Density-matrix bounds for the thioformaldehyde radical anion (H₂CS⁻) along its umbrella motion at C, (7e, 7o)

The model geometry is planar C2v, with these bond lengths in Å: C–S 1.71; each C–H 1.10. Angle: H1–C–H2 115°. The three bonds of C make equal angles θ with a plane through it, and are tilted rigidly, at fixed azimuths, to θ = 0°, 10°, 15°, 20°, 25° and 30°. At each point H is the Coulomb Hamiltonian of 7 electrons in the 7 natural orbitals of a ²A′ CASSCF/cc-pVDZ solution, with 9 inner orbitals (7 a′, 2 a″) kept full. This finite model is defined by its integrals in double precision, and its lower bounds say nothing about the continuum.

Orbitals at 10° (Cs labels; main atomic weights):
1 (a′): σ(C–S, C–H); C 2s 50%, H 1s 32%
2 (a′): σ(C–S); C 2p 48%, S 3p 36%
3 (a″): σ(C–H); C 2p 51%, H 1s 48%
4 (a′): π*(C–S); C 2p 74%, S 3p 19%
5 (a′): σ*(C–S, C–H); C 2s 41%, H 1s 36%
6 (a″): σ*(C–H); H 1s 49%, C 2p 42%
7 (a′): σ*(C–S); C 2p 40%, S 3p 27%, non-valence 11%

E(θ) is H's lowest doublet eigenvalue, in millihartree (mEh) from −436.511 hartree. The correlation energy will mean its depth below Φ, the high-spin determinant of these orbitals with most weight in that state. How do the lower bounds hold up along this path, and what do they prove about its shape?

Energy bounds are rounded outwards (lower ones down, upper ones up). The gaps and percentages that follow come from the printed numbers.

⟨H⟩ is linear in the one- and two-electron density matrices (the moments), so its minimum under conditions that every state obeys is a lower bound, here certified in interval arithmetic. The minimizing moments are called the optimum. With annihilators a, occupations n = a†a and their total N, ⟨B†B⟩ ≥ 0 for any linear combination B of monomials aa (D), a†a† (Q) or a†a (G). For aaa (T1) or a†aa (T2), the three-electron terms cancel in ⟨B†B + BB†⟩ ≥ 0. With S_z = S = 1/2, the sum rules are ⟨X(N↑ − 4)⟩ = ⟨X(N↓ − 3)⟩ = ⟨XS₊⟩ = 0 for X = 1 or a†a.

Full CI gives the trial state Ψ (²A′), which is numerically exact, so the gaps below are the lower bounds' own slack.
θ | natural occupations | weight of Φ | correlation energy | E ≤
0° | 1.98 1.98 1.98 1.00 0.02 0.02 0.02 | 0.97 | 58.7 | −58.631
10° | 1.98 1.98 1.98 1.00 0.02 0.02 0.02 | 0.97 | 58.2 | −57.914
15° | 1.98 1.98 1.98 1.00 0.02 0.02 0.02 | 0.97 | 58.0 | −54.811
20° | 1.98 1.98 1.98 1.00 0.02 0.02 0.02 | 0.97 | 58.1 | −47.629
25° | 1.98 1.98 1.97 1.00 0.02 0.02 0.02 | 0.97 | 58.5 | −34.982
30° | 1.98 1.98 1.97 1.00 0.02 0.02 0.02 | 0.97 | 59.1 | −15.873

Lower bounds, with each gap as a share of the correlation energy:
θ | DQ | DQG | DQG+T1 | DQG+T1+T2
0° | −224.7 (283%) | −64.56 (10%) | −59.877 (2.1%) | −58.740 (0.19%)
10° | −228.9 (294%) | −64.19 (11%) | −59.189 (2.2%) | −58.028 (0.20%)
15° | −229.0 (300%) | −61.20 (11%) | −56.121 (2.3%) | −54.929 (0.20%)
20° | −224.9 (305%) | −54.09 (11%) | −48.989 (2.3%) | −47.753 (0.21%)
25° | −215.8 (309%) | −41.44 (11%) | −36.397 (2.4%) | −35.110 (0.22%)
30° | −200.9 (313%) | −22.11 (11%) | −17.323 (2.5%) | −16.006 (0.23%)
mean seconds | 0.5 | 0.7 | 1.3 | 9.2

Next is the DQG optimum, uncertified. An eigenvalue is the least value of a condition's mean square over B with coefficients of norm 1 (– if above −10⁻⁵).
θ | DQG gap | largest difference from Ψ's occupations | T1 eigenvalue | T2 eigenvalue | gap closed by T1
0° | 5.929 | 0.0037 | −0.0055 | −0.0078 | 79%
10° | 6.276 | 0.0038 | −0.0053 | −0.0076 | 80%
15° | 6.389 | 0.0037 | −0.0054 | −0.0080 | 79%
20° | 6.461 | 0.0038 | −0.0055 | −0.0084 | 79%
25° | 6.458 | 0.0038 | −0.0056 | −0.0087 | 78%
30° | 6.237 | 0.0038 | −0.0055 | −0.0086 | 77%

At 10°, Ψ has the leading weights |2221000⟩ 0.967, |1211110⟩ 0.0055, |1121101⟩ 0.0046 (digits are occupations of that point's natural orbitals, in order). The DQG optimum violates T1, for example on orbitals 1 [σ(C–S, C–H)], 3 [σ(C–H)], 5 [σ*(C–S, C–H)], 6 [σ*(C–H)] and 7 [σ*(C–S)]. Take B₁ = a₇↑a₅↑a₃↓ and B₂ = a₇↑a₆↑a₁↓ (braces are anticommutators).
rounded mean of | Ψ | DQG
{B₁†, B₁} = n₃↓n₅↑n₇↑ + (1−n₃↓)(1−n₅↑)(1−n₇↑) = 1 − n₃↓ − n₅↑ − n₇↑ + n₃↓n₅↑ + n₃↓n₇↑ + n₅↑n₇↑ | 0.0070 | 0.0083
{B₂†, B₂} = n₁↓n₆↑n₇↑ + (1−n₁↓)(1−n₆↑)(1−n₇↑) | 0.0057 | −0.0003
{B₁†, B₂} = [n₇↑ + (1−n₇↑)]a†₃↓a†₅↑a₆↑a₁↓ = a†₃↓a†₅↑a₆↑a₁↓ | −0.0042 | −0.0034
The last column's −0.0003 for B₂ is already impossible, and the cross term makes it worse. For B = B₁ + 2B₂, ⟨B†B + BB†⟩ = 0.0083 − 4×0.0003 − 4×0.0034 = −0.0065, against 0.0130 in Ψ. Alone, this 2×2 block gives E ≥ −64.17, closing 0.3% of the gap.

That optimum also violates T2, for example on orbitals 1 [σ(C–S, C–H)], 2 [σ(C–S)], 5 [σ*(C–S, C–H)] and 7 [σ*(C–S)]. Take B₁ = a†₅↓a₇↓a₁↑ and B₂ = a†₁↓a₂↓a₁↑.
rounded mean of | Ψ | DQG
{B₁†, B₁} = n₁↑(1−n₅↓)n₇↓ + (1−n₁↑)n₅↓(1−n₇↓) = n₅↓ − n₁↑n₅↓ + n₁↑n₇↓ − n₅↓n₇↓ | 0.0101 | 0.0065
{B₂†, B₂} = n₁↑(1−n₁↓)n₂↓ + (1−n₁↑)n₁↓(1−n₂↓) | 0.0092 | 0.0044
{B₁†, B₂} = [n₁↑ + (1−n₁↑)]a†₁↓a†₇↓a₅↓a₂↓ = a†₁↓a†₇↓a₅↓a₂↓ | −0.0061 | −0.0063
In the last column the cross term's size exceeds the Cauchy–Schwarz limit √(0.0065×0.0044) = 0.0053. For B = B₁ + B₂, ⟨B†B + BB†⟩ = 0.0065 + 0.0044 − 2×0.0063 = −0.0017, against 0.0071 in Ψ. Alone, this 2×2 block gains next to nothing.

At 20°, where the DQG gap is largest in mEh, Ψ has the leading weights |2221000⟩ 0.968, |1211110⟩ 0.0051, |2021002⟩ 0.0046. The DQG optimum violates T1, for example on orbitals 1 [σ(C–S, C–H)], 4 [π*(C–S)], 5 [σ*(C–H)] and 7 [σ*(C–S)]. Take B₁ = a₇↑a₅↑a₁↑ and B₂ = a₇↑a₅↑a₄↑.
rounded mean of | Ψ | DQG
{B₁†, B₁} = n₁↑n₅↑n₇↑ + (1−n₁↑)(1−n₅↑)(1−n₇↑) = 1 − n₁↑ − n₅↑ − n₇↑ + n₁↑n₅↑ + n₁↑n₇↑ + n₅↑n₇↑ | 0.0052 | 0.0023
{B₂†, B₂} = n₄↑n₅↑n₇↑ + (1−n₄↑)(1−n₅↑)(1−n₇↑) | 0.0015 | 0.0007
{B₁†, B₂} = [n₅↑n₇↑ − (1−n₅↑)(1−n₇↑)]a†₁↑a₄↑ = −(1 − n₅↑ − n₇↑)a†₁↑a₄↑ | −0.0018 | −0.0031
In the last column the cross term's size exceeds the Cauchy–Schwarz limit √(0.0023×0.0007) = 0.0013. For B = B₁ + B₂, ⟨B†B + BB†⟩ = 0.0023 + 0.0007 − 2×0.0031 = −0.0032, against 0.0031 in Ψ. Alone, this 2×2 block gives E ≥ −54.07, closing 0.3% of the gap.

That optimum also violates T2, for example on orbitals 1 [σ(C–S, C–H)], 3 [σ(C–H)], 5 [σ*(C–H)] and 6 [σ*(C–S, C–H)]. Take B₁ = a†₃↑a₅↓a₁↓ and B₂ = a†₁↑a₆↓a₁↓.
rounded mean of | Ψ | DQG
{B₁†, B₁} = n₁↓(1−n₃↑)n₅↓ + (1−n₁↓)n₃↑(1−n₅↓) = n₃↑ − n₁↓n₃↑ + n₁↓n₅↓ − n₃↑n₅↓ | 0.0106 | 0.0094
{B₂†, B₂} = (1−n₁↑)n₁↓n₆↓ + n₁↑(1−n₁↓)(1−n₆↓) | 0.0036 | −0.0002
{B₁†, B₂} = −[n₁↓ + (1−n₁↓)]a†₁↑a†₅↓a₆↓a₃↑ = −a†₁↑a†₅↓a₆↓a₃↑ | 0.0035 | 0.0038
The last column's −0.0002 for B₂ is already impossible, and the cross term makes it worse. For B = B₁ − 2B₂, ⟨B†B + BB†⟩ = 0.0094 − 4×0.0002 − 4×0.0038 = −0.0066, against 0.0110 in Ψ. Alone, this 2×2 block gives E ≥ −54.07, closing 0.3% of the gap.

At 30°, Ψ has the leading weights |2221000⟩ 0.967, |2201200⟩ 0.0053, |2111110⟩ 0.0051. The DQG optimum violates T1, for example on orbitals 1 [σ(C–S, C–H)], 4 [π*(C–S)], 5 [σ*(C–H)] and 6 [σ*(C–S, C–H)]. Take B₁ = a₆↑a₅↑a₁↑ and B₂ = a₆↑a₅↑a₄↑.
rounded mean of | Ψ | DQG
{B₁†, B₁} = n₁↑n₅↑n₆↑ + (1−n₁↑)(1−n₅↑)(1−n₆↑) = 1 − n₁↑ − n₅↑ − n₆↑ + n₁↑n₅↑ + n₁↑n₆↑ + n₅↑n₆↑ | 0.0051 | 0.0025
{B₂†, B₂} = n₄↑n₅↑n₆↑ + (1−n₄↑)(1−n₅↑)(1−n₆↑) | 0.0012 | 0.0002
{B₁†, B₂} = [n₅↑n₆↑ − (1−n₅↑)(1−n₆↑)]a†₁↑a₄↑ = −(1 − n₅↑ − n₆↑)a†₁↑a₄↑ | −0.0016 | −0.0031
In the last column the cross term's size exceeds the Cauchy–Schwarz limit √(0.0025×0.0002) = 0.0007. For B = B₁ + B₂, ⟨B†B + BB†⟩ = 0.0025 + 0.0002 − 2×0.0031 = −0.0035, against 0.0031 in Ψ. Alone, this 2×2 block, the better of two tried, gives E ≥ −22.08, closing 0.5% of the gap.

One point's lower bound and another's upper bound enclose E(30°) − E(0°), which the trial energies put at 42.758.
conditions | at least | at most | width over that
DQG | −22.11 − (−58.631) = 36.521 | −15.873 − (−64.56) = 48.687 | 28%
DQG+T1 | −17.323 − (−58.631) = 41.308 | −15.873 − (−59.877) = 44.004 | 6.3%
DQG+T1+T2 | −16.006 − (−58.631) = 42.625 | −15.873 − (−58.740) = 42.867 | 0.57%
DQG+T1+T2 proves that 0° is the lowest of these points in this orbital space, whereas DQG+T1 cannot rule out 10°.